The transverse-field Ising model on a square cupola, at Γ = 1

With Pauli matrices on 12 sites, H = C − Γ Σ Xᵢ and C = Σ J ZᵢZⱼ over 20 bonds:
J = 2 on 1–9, 2–9, 3–10, 4–10, 5–11, 6–11, 7–12, 8–12
J = 1 on 1–2, 1–8, 2–3, 3–4, 4–5, 5–6, 6–7, 7–8
J = −1 on 9–10, 9–12, 10–11, 11–12
Bound the lowest energy E₀.

Bounds are rounded outwards (lower ones down, upper ones up), and the values g(b) are rounded down before they are summed. Errors come from the printed bounds.

C is least, −12, in 196 configurations, such as {1…8} down, which frustrates 1–2, 1–8, 2–3, 3–4, 4–5, 5–6, 6–7, 7–8. So −12 − 12×1 = −24 ≤ E₀ ≤ −12. Give each site half of its bonds' energy, of size at most ½Σ|J|. Xᵢ anticommutes with that, so E₀ ≥ −8×√(1² + 2²) − 4×√(1² + 3²) ≥ −30.538. That ignores frustration. Sharing out only 0.2C, and bounding the rest by C's minimum, E₀ ≥ −0.8×12 − 8×√(1² + 0.4²) − 4×√(1² + 0.6²) ≥ −22.882.

No off-diagonal element is positive, so E₀ ≥ min Hψ/ψ over configurations, for any ψ > 0 (Barta). Take ψ = r^(C/2) with r = 0.734. If flipping site i raises C by 2bᵢ, then Hψ/ψ = Σ g(bᵢ) with g(b) = −b/2 − 0.734ᵇ, which is at least −3.157 at b = 6, −2.291 at 4, −1.539 at 2, −1 at 0, −0.857 at −2, −1.446 at −4, −3.395 at −6. The worst configuration at each value of C:
C | configurations | down spins of the worst | Hψ/ψ
−12 | 196 | {1…8} | 4g(6) + 8g(0) ≥ −20.628
−8 | 632 | {1…6} | 3g(6) + 2g(2) + 4g(0) + 3g(−2) ≥ −19.12
−4 | 812 | {3,5,6,9} | g(6) + g(4) + 4g(2) + 3g(0) + g(−2) + 2g(−4) ≥ −18.353
0 | 992 | {1…9} | g(6) + 2g(4) + 6g(0) + 2g(−4) + g(−6) ≥ −20.026
4 | 684 | {1…6,9} | g(6) + g(4) + g(2) + 3g(0) + 3g(−2) + 2g(−4) + g(−6) ≥ −18.845
8 | 472 | {1,2,3,4,9,11} | 4g(2) + 2g(0) + 2g(−2) + 2g(−4) + 2g(−6) ≥ −19.552
12 | 212 | {9,11} | 2g(2) + 4g(0) + 4g(−4) + 2g(−6) ≥ −19.652
16 | 80 | {1,2,9,11} | g(2) + 2g(0) + 4g(−2) + 2g(−4) + 3g(−6) ≥ −20.044
20 | 16 | {1,2,5,6,9,11} | 8g(−2) + 4g(−6) ≥ −20.436
So Barta's bound is E₀ ≥ −20.628.

The eigenvector certifies −18.61190 ≤ E₀ ≤ −18.61189. It has mean X ≈ 0.70, and weight ≈ 0.68 on the 196 minima of C. Optimized Barta and Rayleigh bounds, with sizes counted after symmetry, and errors from that upper end relative to the 6.61189 that it gains below −12:
  log ψ ∝ C (1 parameter): −20.622 (30%) and −18.337 (4.2%)
  a weight per bond (4 parameters): −19.638 (16%) and −18.469 (2.2%)
  + ZᵢZⱼ at distance 2 (8 parameters): −19.320 (11%) and −18.572 (0.60%)
  + all ZᵢZⱼ (12 parameters): −19.262 (9.8%) and −18.576 (0.54%)
  + any function of each bᵢ (16 parameters, 0.1 s): −18.814 (3.1%) and −18.6060 (0.089%)
Minimizing ⟨H⟩ subject only to ⟨O†O⟩ ≥ 0 needs no enumeration. It gives −19.852 (19%; 38 moments) with O spanned by 1 and single Paulis, −19.780 (18%; 87 moments) with bond ZZ too and −18.713 (1.5%; 590 moments, 1 s) with all bond strings.

The two simple lower bounds at other fields, each retuned, with wC shared out among the sites and the rest bounded by C's minimum:
Γ | w | anticommutation ≥ | r | Barta ≥ | E₀ ≤
0.25 | 0.05 | −14.73 | 0.58 | −14.04 | −13.31
3 | 0.6 | −44.65 | 0.864 | −41.00 | −39.04
10 | 1 | −123.35 | 0.9523 | −121.85 | −121.04